A wire with five sharp bends

A hard-walled strip of width 1 has mitred corners. Its centre line comes from infinity, turns 120° left at A, runs 2.5, turns 135° right at B, runs 5.5, turns 150° left at C, runs 3, turns 90° right at D, runs 1.5, turns 60° left at E, and goes on for ever. Bound the eigenvalues λₙ of −∇² below the continuum's edge π².

Bounds are rounded outwards (lower ones down, upper ones up), and the sector's radius is rounded down. Gaps and binding energies come from the printed numbers.

A 30° sector of radius 3.863 fits into the outer corner at C, out to the inner corner. The first zero of J₆ is below 9.937, so λ₁ ≤ (9.937/3.863)² ≤ 6.618, which is already below the edge.

Let the two leads start 1/4 beyond the first and last inner corners. Cut each lead off. A hard wall at the cut raises the levels. A Robin wall with the coefficient κ = √(t − ε), where t is that lead's threshold, can only lower any level that lies below the energy ε. With ε at the edge, finite elements (Lehmann–Goerisch from below, Ritz from above) bracket the count:

lead kept, in widths | Robin levels ≥ | hard levels ≤ | count | time
0 | 5.822, 6.785, 7.827, 8.972, 10.23 | 5.823, 6.898, 8.878, 9.310, 10.37 | 4 | 0.6 s
1/2 | 5.822, 6.841, 8.087, 9.067, 10.18 | 5.823, 6.863, 8.353, 9.209, 10.35 | 4 | 0.6 s
3/2 | 5.822, 6.850, 8.190, 9.120, 10.08 | 5.823, 6.855, 8.217, 9.148, 10.30 | 4 | 0.7 s

Putting ε at each level gives the lower bounds below, and trial tails that decay at the rate κ give the upper ones. Binding is the edge minus the upper bound.

n | κ | lower | upper | binding/edge | gap/binding
1 | 2.011 | 5.82217 | 5.82235 | 41.0% | 0.0044%
2 | 1.736 | 6.8517 | 6.8531 | 30.6% | 0.046%
3 | 1.289 | 8.1968 | 8.2055 | 16.9% | 0.52%
4 | 0.8574 | 9.13355 | 9.13405 | 7.45% | 0.068%

So exactly four levels lie below the edge. By the same method, a lone bend has its lowest level in [9.7195, 9.7199] at 60°, [9.1690, 9.1702] at 90°, [7.9131, 7.9186] at 120°, [6.9769, 6.9784] at 135° and [5.8233, 5.8309] at 150°. So by the upper bounds λ₁ binds 1.00 times as strongly as the sharpest bend alone. The table gives the trial probabilities (uncertified).

n | AB | BC | CD | DE | both ends
1 | <0.1% | 49.7% | 50.1% | 0.2% | <0.1%
2 | 52.6% | 42.0% | <0.1% | <0.1% | 5.4%
3 | 40.0% | 11.0% | <0.1% | <0.1% | 49.0%
4 | <0.1% | 2.7% | 35.3% | 49.2% | 12.8%